The transverse-field Ising model on a polyhedron of 8 triangles and 2 quadrilaterals, at Γ = 1.5

With Pauli matrices on 8 sites, H = C − Γ Σ Xᵢ and C = Σ J ZᵢZⱼ over 16 bonds:
J = 1 on 1–2, 1–3, 1–8, 2–3, 2–4, 2–7, 3–4, 3–5, 4–5, 4–6, 4–7, 5–6, 5–8, 6–7, 6–8, 7–8
Bound the lowest energy E₀.

Bounds are rounded outwards (lower ones down, upper ones up), and the values g(b) are rounded down before they are summed. Errors come from the printed bounds.

C is least, −8, in 2 configurations, such as {1,4,5,7} down, which frustrates 2–3, 4–5, 4–7, 6–8. So −8 − 8×1.5 = −20 ≤ E₀ ≤ −12, the energy with every X = 1. Give each site half of its bonds' energy, of size at most ½Σ|J|. Xᵢ anticommutes with that, so E₀ ≥ −√(1.5² + 1.5²) − 6×√(1.5² + 2²) − √(1.5² + 2.5²) ≥ −20.037. That ignores frustration. Sharing out only 0.45C, and bounding the rest by C's minimum, E₀ ≥ −0.55×8 − √(1.5² + 0.675²) − 6×√(1.5² + 0.9²) − √(1.5² + 1.125²) ≥ −18.416.

No off-diagonal element is positive, so E₀ ≥ min Hψ/ψ over configurations, for any ψ > 0 (Barta). Take ψ = r^(C/2) with r = 0.788. If flipping site i raises C by 2bᵢ, then Hψ/ψ = Σ g(bᵢ) with g(b) = −b/2 − 1.5×0.788ᵇ, which is at least −2.956 at b = 5, −2.579 at 4, −2.234 at 3, −1.932 at 2, −1.682 at 1, −1.5 at 0, −1.404 at −1, −1.416 at −2, −1.566 at −3, −1.891 at −4, −2.437 at −5. The worst configuration at each value of C:
C | configurations | down spins of the worst | Hψ/ψ
−8 | 2 | {1,4,5,7} | g(3) + 6g(2) + g(1) ≥ −15.508
−6 | 16 | {1,5,7} | 2g(4) + g(3) + g(2) + 3g(0) + g(−1) ≥ −15.228
−4 | 50 | {1,4,5,6,7} | g(4) + g(3) + 2g(2) + 2g(0) + g(−1) + g(−2) ≥ −14.497
−2 | 46 | {1,2,3,5,6,7} | g(5) + g(4) + 3g(0) + g(−1) + 2g(−2) ≥ −14.271
0 | 40 | {1,2,4,5,6,7} | 2g(4) + g(1) + g(0) + 3g(−2) + g(−3) ≥ −14.154
2 | 54 | {1,5} | g(4) + g(3) + 2g(0) + 2g(−2) + g(−3) + g(−4) ≥ −14.102
4 | 22 | {1…5,7} | 2g(2) + 2g(0) + g(−1) + g(−3) + 2g(−4) ≥ −13.616
6 | 10 | {4} | g(5) + 5g(−2) + g(−3) + g(−4) ≥ −13.493
8 | 12 | {1…7} | g(4) + g(−1) + 3g(−2) + 2g(−4) + g(−5) ≥ −14.45
10 | 2 | {1} | g(3) + 3g(−2) + 3g(−4) + g(−5) ≥ −14.592
16 | 2 | {} | g(−3) + 6g(−4) + g(−5) ≥ −15.349
So Barta's bound is E₀ ≥ −15.508.

The eigenvector certifies −13.97172 ≤ E₀ ≤ −13.97171. It has mean X ≈ 0.87, and weight ≈ 0.075 on the 2 minima of C. Optimized Barta and Rayleigh bounds, with sizes counted after symmetry, and errors from that upper end relative to the 1.97171 that it gains below −12:
  log ψ ∝ C (1 parameter): −15.489 (77%) and −13.905 (3.4%)
  a weight per bond (10 parameters): −14.835 (44%) and −13.932 (2.0%)
  + ZᵢZⱼ at distance 2 (18 parameters): −14.172 (10%) and −13.9695 (0.11%)
  + any function of each bᵢ (30 parameters): −14.036 (3.3%) and −13.97123 (0.024%)
Minimizing ⟨H⟩ subject only to ⟨O†O⟩ ≥ 0 needs no enumeration. It gives −14.164 (9.8%; 60 moments) with O spanned by 1 and single Paulis, −14.164 (9.8%; 147 moments) with bond ZZ too and −13.9795 (0.40%; 943 moments, 0.4 s) with all bond strings.

The two simple lower bounds at other fields, each retuned, with wC shared out among the sites and the rest bounded by C's minimum:
Γ | w | anticommutation ≥ | r | Barta ≥ | E₀ ≤
0.25 | 0.05 | −9.76 | 0.541 | −8.62 | −8.13
1 | 0.3 | −14.95 | 0.732 | −12.34 | −10.72
3 | 0.85 | −28.83 | 0.8691 | −26.18 | −25.11
10 | 1 | −81.61 | 0.9536 | −80.80 | −80.37